A sum of squares for the Ising model in a tilted field on an open chain of four sites

Each site has a spin ½ with Pauli matrices X, Y, Z, and a string is a product of these. Enclose the lowest eigenvalue E₀ of
  (a) H = Z₁Z₂ − 2Z₂Z₃ + Z₃Z₄ − 2X₁ − 4X₂ − 4X₃ − 2X₄ − Z₁ − Z₂ − Z₃ − Z₄
  (b) H = Z₁Z₂ + 2Z₂Z₃ + Z₃Z₄ − 2X₁ − X₂ − X₃ − 2X₄ − Z₁ − 2Z₂ − 2Z₃ − Z₄

Bounds are rounded outwards (lower ones down, upper ones up). Unless stated otherwise, percentages come from the rounded numbers as printed.

(a) Giving each term its own lowest eigenvalue, E₀ ≥ −20. The aim is to write the energy as a constant plus squares A†A, whose means cannot be negative. H is unchanged by the site permutation (1 4)(2 3). Average the ground state over the group that this generates, and write ≃ between operators that then have equal means. Then H ≃ 2Z₁Z₂ − 2Z₂Z₃ − 4X₁ − 8X₂ − 2Z₁ − 2Z₂. In A†A, two strings with real coefficients leave a cross term only if they commute, and a relative factor i reverses that. Take
  A₁ = 9 − 8X₄ − 3Z₄ + Z₂Z₄
    A₁² = 155 − 144X₄ − 54Z₄ + 18Z₂Z₄ − 6Z₂ ≃ 155 − 144X₁ − 54Z₁ + 18Z₁Z₃ − 6Z₂
  A₂ = 4 − Z₂Z₃ + Z₃Z₄ − 4X₃ − Z₃
    A₂² = 35 − 8Z₂Z₃ + 8Z₃Z₄ − 32X₃ − 8Z₃ − 2Z₂Z₄ + 2Z₂ − 2Z₄ ≃ 35 − 8Z₂Z₃ + 8Z₁Z₂ − 32X₂ − 6Z₂ − 2Z₁Z₃ − 2Z₁
Let W = A₁² + 9A₂², and compare it with the energy term by term:
operator | coefficient in W | in 36H
Z₁Z₂ | 9·8 = 72 | 72
Z₂Z₃ | 9·(−8) = −72 | −72
X₁ | −144 | −144
X₂ | 9·(−32) = −288 | −288
Z₁ | −54 + 9·(−2) = −72 | −72
Z₂ | −6 + 9·(−6) = −60 | −72
Z₁Z₃ | 18 + 9·(−2) = 0 | 0
1 | 155 + 9·35 = 470 | 0
So 36H ≃ W − 470 − 12Z₂. As ⟨W⟩ ≥ 0 and no string's mean exceeds 1 in size, E₀ ≥ (−470 − 12)/36 = −241/18 ≥ −13.3889.

For an upper bound, take these blocks side by side (unnormalized, with Z = 1 on ↑):
  7|↑↑↑⟩ + 5|↑↑↓⟩ + 5|↑↓↑⟩ + 5|↑↓↓⟩ + 6|↓↑↑⟩ + 4|↓↑↓⟩ + 3|↓↓↑⟩ + 3|↓↓↓⟩ on sites 1, 2 and 3, with ⟨X₁⟩ = 92/97, ⟨Z₁⟩ = 27/97, ⟨X₂⟩ = 90/97, ⟨Z₂⟩ = 29/97, ⟨X₃⟩ = 93/97, ⟨Z₃⟩ = ⟨Z₂Z₃⟩ = 22/97, ⟨Z₁Z₂⟩ = −5/97
  3|↑⟩ + 2|↓⟩ on site 4, with ⟨X₄⟩ = 12/13, ⟨Z₄⟩ = 5/13
A term's mean is the product of its parts' means in the blocks. This gives ⟨H⟩ = −5/97 − 2·(22/97) + (22/97)·(5/13) − 2·(92/97) − 4·(90/97) − 4·(93/97) − 2·(12/13) − 27/97 − 29/97 − 22/97 − 5/13 ≤ −12.8961.

Hence −13.3889 ≤ E₀ ≤ −12.8961, a gap of 3.8% of the trial energy's depth below the spectrum's mean (at 0). Numerically (uncertified) E₀ ≈ −12.9917, so the lower bound has 81% of the slack. Of the unrounded lower bound's slack in the ground state, in shares rounded to add up, the squares in turn hold 14%, 22%, and the leftover terms 64%.

(b) Term by term, E₀ ≥ −16. Average as before. Then H ≃ 2Z₁Z₂ + 2Z₂Z₃ − 4X₁ − 2X₂ − 2Z₁ − 4Z₂. Take
  A₁ = 9 + 4Z₃Z₄ − 8X₄ − 4Z₄ − iY₃Z₄
    A₁†A₁ = 178 + 72Z₃Z₄ − 144X₄ − 72Z₄ − 32Z₃ − 8X₃ + 16Y₃Y₄ ≃ 178 + 72Z₁Z₂ − 144X₁ − 72Z₁ − 32Z₂ − 8X₂ + 16Y₁Y₂
  A₂ = 4 + 2Z₂Z₃ − 2X₃ − 2Z₂ − 2Z₃ + iZ₃Y₄
    A₂†A₂ = 33 + 24Z₂Z₃ − 16X₃ − 24Z₂ − 24Z₃ + 8Z₂X₃ − 4Y₃Y₄ ≃ 33 + 24Z₂Z₃ − 16X₂ − 48Z₂ + 8Z₂X₃ − 4Y₁Y₂
  A₃ = 4 + 3Z₂Z₃ − 4X₃ − 2iY₃ + iZ₃Y₄
    A₃†A₃ = 46 + 24Z₂Z₃ − 32X₃ − 12Z₂X₃ − 16Z₃ − 8Y₃Y₄ ≃ 46 + 24Z₂Z₃ − 32X₂ − 12Z₂X₃ − 16Z₂ − 8Y₁Y₂
Let W = A₁†A₁ + 2A₂†A₂ + A₃†A₃:
operator | in W | in 36H
Z₁Z₂ | 72 | 72
Z₂Z₃ | 2·24 + 24 = 72 | 72
X₁ | −144 | −144
X₂ | −8 + 2·(−16) − 32 = −72 | −72
Z₁ | −72 | −72
Z₂ | −32 + 2·(−48) − 16 = −144 | −144
Y₁Y₂ | 16 + 2·(−4) − 8 = 0 | 0
Z₂X₃ | 2·8 − 12 = 4 | 0
1 | 178 + 2·33 + 46 = 290 | 0
So 36H ≃ W − 290 − 4Z₂X₃. Thus E₀ ≥ (−290 − 4)/36 = −49/6 ≥ −8.1667.

For an upper bound, take these blocks side by side:
  4|↑⟩ + 3|↓⟩ on site 1, with ⟨X₁⟩ = 24/25, ⟨Z₁⟩ = 7/25
  5|↑↑↑⟩ + 4|↑↑↓⟩ + 6|↑↓↑⟩ + 3|↑↓↓⟩ + 4|↓↑↑⟩ + 4|↓↑↓⟩ + |↓↓↑⟩ + |↓↓↓⟩ on sites 2, 3 and 4, with ⟨X₂⟩ = 3/4, ⟨Z₂⟩ = 13/30, ⟨X₃⟩ = 5/6, ⟨Z₃⟩ = 13/60, ⟨X₄⟩ = 11/12, ⟨Z₄⟩ = 3/10, ⟨Z₂Z₃⟩ = −17/60, ⟨Z₃Z₄⟩ = −3/20
This gives ⟨H⟩ = (7/25)·(13/30) + 2·(−17/60) − 3/20 − 2·(24/25) − 3/4 − 5/6 − 2·(11/12) − 7/25 − 2·(13/30) − 2·(13/60) − 3/10 = −7.812.

Hence −8.1667 ≤ E₀ ≤ −7.812, a gap of 4.5% of the trial energy's depth below the spectrum's mean (at 0). Numerically E₀ ≈ −7.9595, so the lower bound has 58% of the slack. The squares hold 22%, 35%, 15%, and the leftover terms 28%.